A particle in a polyomino of 15 squares with two partitions

· · A B C
D E F G ·
H I J K ·
L M N O ·

A to O are unit squares. Walls of zero thickness stand between I and M and between M and N. Bound the lowest eigenvalue λ of the continuum −∇² in the lettered region, with ψ = 0 on its walls. Then bound the probabilities of some well-occupied squares.

Bounds, including those on probabilities, are rounded outwards (lower ones down, upper ones up). Gaps and the probabilities' ranges come from the printed bounds.

Enlarging the region lowers λ, so the enclosing 5×4 box gives λ ≥ π²(1/25 + 1/16) ≥ 1.011. Rounding it into a disc of the same area 15 also lowers it (Faber–Krahn), so λ ≥ 2.4048²π/15 ≥ 1.211. Along a wall-to-wall chord of length ℓ, the kinetic energy is at least π²/ℓ² per unit probability. Summed over the axis-parallel chords through a point, 1/ℓ² is 1/16 + 1/16 = 1/8 in F, G, J and K; 1/16 + 1/9 = 25/144 in A, B, D and H; 1/16 + 1/4 = 5/16 in E, I, N and O; 1/9 + 1/4 = 13/36 in L; 1/9 + 1 = 10/9 in C; 1/4 + 1 = 5/4 in M. So λ ≥ π²/8 ≥ 1.233.

The inscribed 2×4 rectangle ABFGJKNO gives λ ≤ 5π²/16 ≤ 3.085. A better trial state mixes the normalized ground states of two rectangles, each extended by zero: u₁ on ABFGJKNO (2×4, level 3.085) and u₂ on DEFGHIJK (4×2, level 3.085). Where they overlap, (∫uᵢuⱼ, ∫∇uᵢ·∇uⱼ) is (0.509, 0.629) for u₁u₂. These are rounded to the safe side, and ψ = u₁ + u₂ has ∫ψ² ≥ 3.018 and ∫|∇ψ|² ≤ 7.428, so λ ≤ 2.462.

Hersch's method gives each shared edge its own number p, and adds p∫ψ² over that edge to the energy on one side and −p∫ψ² on the other, which changes nothing in total. Each square then separates into intervals with these Robin coefficients at their ends (∞ at walls), and λ is at least the lowest square's level. The table gives each interval's two coefficients and its ground state, with rounded constants and coordinates measured within the square, and adds up the exact levels, each rounded down.

square | x ends: ground state | y ends: ground state | level ≥
A | (∞, 0.4): sin(1.79x) | (−1.37, ∞): sinh(1.09(1−y)) | 3.206 − 1.196 = 2.010
B | (−0.4, 2.82): sin(0.836(1−x) + 0.29) | (−0.52, ∞): sin(1.14(1−y)) | 0.699 + 1.309 = 2.008
C | (−2.82, ∞): sinh(2.80(1−x)) | (∞, ∞): sin(πy) | −7.836 + 9.869 = 2.033
D | (∞, −1.1): sinh(0.553x) | (−0.07, ∞): sin(1.52(1−y)) | −0.307 + 2.325 = 2.018
E | (1.1, −0.74): sinh(0.638x + 0.66) | (−0.03, ∞): sin(1.55(1−y)) | −0.407 + 2.407 = 2.000
F | (0.74, 0.43): cos(1.02x − 0.63) | (0.02, 1.37): cos(0.974y − 0.021) | 1.047 + 0.947 = 1.994
G | (−0.43, ∞): sin(1.24(1−x)) | (0.02, 0.52): cos(0.681y − 0.029) | 1.527 + 0.464 = 1.991
H | (∞, −0.74): sin(0.861x) | (2.05, 0.07): sin(1.13y + 0.50) | 0.740 + 1.275 = 2.015
I | (0.74, −0.73): sinh(0.727x + 2.4) | (∞, 0.03): sin(1.59y) | −0.529 + 2.527 = 1.998
J | (0.73, 0.48): cos(1.04x − 0.61) | (1.41, −0.02): cos(0.955y − 0.98) | 1.086 + 0.911 = 1.997
K | (−0.48, ∞): sin(1.19(1−x)) | (0.79, −0.02): cos(0.771y − 0.80) | 1.407 + 0.595 = 2.002
L | (∞, 2.82): sin(2.43x) | (∞, −2.05): sinh(1.97y) | 5.906 − 3.890 = 2.016
M | (−2.82, ∞): sinh(2.80(1−x)) | (∞, ∞): sin(πy) | −7.836 + 9.869 = 2.033
N | (∞, 0.48): sin(1.83x) | (∞, −1.41): sinh(1.16y) | 3.340 − 1.336 = 2.004
O | (−0.48, ∞): sin(1.19(1−x)) | (∞, −0.79): sin(0.777y) | 1.407 + 0.604 = 2.011

Hence λ ≥ 1.991, set by G. Subdividing tightens this. Each row below uses the optimal p on its grid for the lower bound, and Rayleigh–Ritz with piecewise biquadratic functions for the upper one. Graded parts grow as 1:3:5:… from both ends.

parts per side | numbers p | functions | lower | upper | gap/upper | time
1 | 19 | 39 | 1.999 | 2.181 | 8.3% | 8 ms
2 equal | 98 | 197 | 2.065 | 2.159 | 4.4% | 20 ms
4 equal | 436 | 873 | 2.107 | 2.152 | 2.1% | 50 ms
8 equal | 1832 | 3665 | 2.128 | 2.149 | 0.98% | 0.2 s
8 graded | 1832 | 3665 | 2.136 | 2.147 | 0.51% | 0.2 s
16 graded | 7504 | 15009 | 2.1431 | 2.1461 | 0.14% | 0.9 s

The certificate's 1.991 closes 83% of the gap between the chords' 1.233 and the upper bound 2.1461.

Add a potential ±v where the ground state has probability P. As a trial state it gives λ(±v) ≤ λ ± vP, so with λ ≤ 2.1461, Hersch's lower bounds on λ(+v) and λ(−v) confine P.

place | v | λ(+v) ≥ | λ(−v) ≥ | proved range of P | best trial state
F | 0.5 | 2.2610 | 2.0094 | 22.9% to 27.4% | 25.1%
J | 0.5 | 2.2589 | 2.0113 | 22.5% to 27.0% | 24.7%
G | 0.5 | 2.1918 | 2.0837 | 9.1% to 12.5% | 10.8%
K | 0.5 | 2.1896 | 2.0862 | 8.7% to 12.0% | 10.3%